A particle in a polyomino of 14 squares with two partitions

· A B C D
E F G H ·
I J K L ·
M N · · ·

A to N are unit squares. Walls of zero thickness stand between E and I and between J and N. Bound the lowest eigenvalue λ of the continuum −∇² in the lettered region, with ψ = 0 on its walls. Is the five-point finite-difference eigenvalue a bound here?

Bounds are rounded outwards (lower ones down, upper ones up). Gaps and percentages come from the printed bounds.

Enlarging the region lowers λ, so the enclosing 5×4 box gives λ ≥ π²(1/25 + 1/16) ≥ 1.011. Rounding it into a disc of the same area 14 also lowers it (Faber–Krahn), so λ ≥ 2.4048²π/14 ≥ 1.297. Along a wall-to-wall chord of length ℓ, the kinetic energy is at least π²/ℓ² per unit probability. Summed over the axis-parallel chords through a point, 1/ℓ² is 1/16 + 1/9 = 25/144 in A, B, C, F, G, H, J, K and L; 1/16 + 1/4 = 5/16 in I; 1/4 + 1/4 = 1/2 in M; 1/16 + 1 = 17/16 in D and E; 1/4 + 1 = 5/4 in N. So λ ≥ 25π²/144 ≥ 1.713.

The inscribed 3×3 rectangle ABCFGHJKL gives λ ≤ 2π²/9 ≤ 2.194. A better trial state mixes the normalized ground states of four rectangles, each extended by zero: u₁ on ABCFGHJKL (3×3, level 2.194), u₂ on ABCD (4×1, level 10.49), u₃ on EFGH (4×1, level 10.49) and u₄ on IJKL (4×1, level 10.49). Where they overlap, (∫uᵢuⱼ, ∫∇uᵢ·∇uⱼ) is (0.319, 0.547) for u₁u₂ and u₁u₄; (0.638, 1.10) for u₁u₃. These are rounded to the safe side, and ψ = 50u₁ + u₂ + 2u₃ + u₄ has ∫ψ² ≥ 2697.4 and ∫|∇ψ|² ≤ 5877.34, so λ ≤ 2.179.

Hersch's method gives each shared edge its own number p, and adds p∫ψ² over that edge to the energy on one side and −p∫ψ² on the other, which changes nothing in total. Each square then separates into intervals with these Robin coefficients at their ends (∞ at walls), and λ is at least the lowest square's level. The table gives each interval's two coefficients and its ground state, with rounded constants and coordinates measured within the square, and adds up the exact levels, each rounded down.

square | x ends: ground state | y ends: ground state | level ≥
A | (∞, −0.4): sin(1.26x) | (−0.86, ∞): sin(0.639(1−y)) | 1.598 + 0.408 = 2.006
B | (0.4, 0.58): cos(0.948x − 0.40) | (−0.61, ∞): sin(1.04(1−y)) | 0.899 + 1.082 = 1.981
C | (−0.58, 2.82): sin(0.585(1−x) + 0.20) | (−0.38, ∞): sin(1.28(1−y)) | 0.342 + 1.645 = 1.987
D | (−2.82, ∞): sinh(2.80(1−x)) | (∞, ∞): sin(πy) | −7.836 + 9.869 = 2.033
E | (∞, −2.82): sinh(2.80x) | (∞, ∞): sin(πy) | −7.836 + 9.869 = 2.033
F | (2.82, −0.36): sin(0.880x + 0.30) | (0.51, 0.86): cos(1.10y − 0.43) | 0.774 + 1.207 = 1.981
G | (0.36, 0.61): cos(0.941x − 0.37) | (0.6, 0.61): cos(1.05y − 0.52) | 0.885 + 1.097 = 1.982
H | (−0.61, ∞): sin(1.04(1−x)) | (0.61, 0.38): cos(0.951y − 0.57) | 1.082 + 0.903 = 1.985
I | (∞, −1.91): sinh(1.81x) | (2.05, ∞): sin(2.30(1−y)) | −3.278 + 5.285 = 2.007
J | (1.91, −0.3): sin(0.815x + 0.40) | (∞, −0.51): sin(1.15y) | 0.663 + 1.333 = 1.996
K | (0.3, 0.68): cos(0.937x − 0.31) | (∞, −0.6): sin(1.05y) | 0.878 + 1.108 = 1.986
L | (−0.68, ∞): sin(0.949(1−x)) | (∞, −0.61): sin(1.04y) | 0.900 + 1.082 = 1.982
M | (∞, 2.82): sin(2.43x) | (∞, −2.05): sinh(1.97y) | 5.906 − 3.890 = 2.016
N | (−2.82, ∞): sinh(2.80(1−x)) | (∞, ∞): sin(πy) | −7.836 + 9.869 = 2.033

Hence λ ≥ 1.981, set by B and F. Subdividing tightens this. Each row below uses the optimal p on its grid for the lower bound, and Rayleigh–Ritz with piecewise biquadratic functions for the upper one. Graded parts grow as 1:3:5:… from both ends.

parts per side | numbers p | functions | lower | upper | gap/upper | time
1 | 17 | 35 | 1.985 | 2.086 | 4.8% | 7 ms
2 equal | 90 | 181 | 2.007 | 2.070 | 3.0% | 20 ms
4 equal | 404 | 809 | 2.030 | 2.063 | 1.6% | 30 ms
8 equal | 1704 | 3409 | 2.042 | 2.060 | 0.87% | 0.2 s
8 graded | 1704 | 3409 | 2.0502 | 2.0573 | 0.35% | 0.2 s
16 graded | 6992 | 13985 | 2.0545 | 2.0567 | 0.11% | 1.0 s

The certificate's 1.981 closes 78% of the gap between the chords' 1.713 and the upper bound 2.0567.

On a box, the five-point Laplacian always underestimates λ. On this region it gives, in floating point:

spacing | inner points | eigenvalue | verdict
1/2 | 35 | 2.0844 | too high
1/3 | 94 | 2.0867 | too high
1/4 | 181 | 2.0829 | too high
1/6 | 439 | 2.0762 | too high
1/8 | 809 | 2.0718 | too high
1/12 | 1885 | 2.0670 | too high
1/16 | 3409 | 2.0644 | too high
1/24 | 7801 | 2.0618 | too high

So it is not a lower bound here.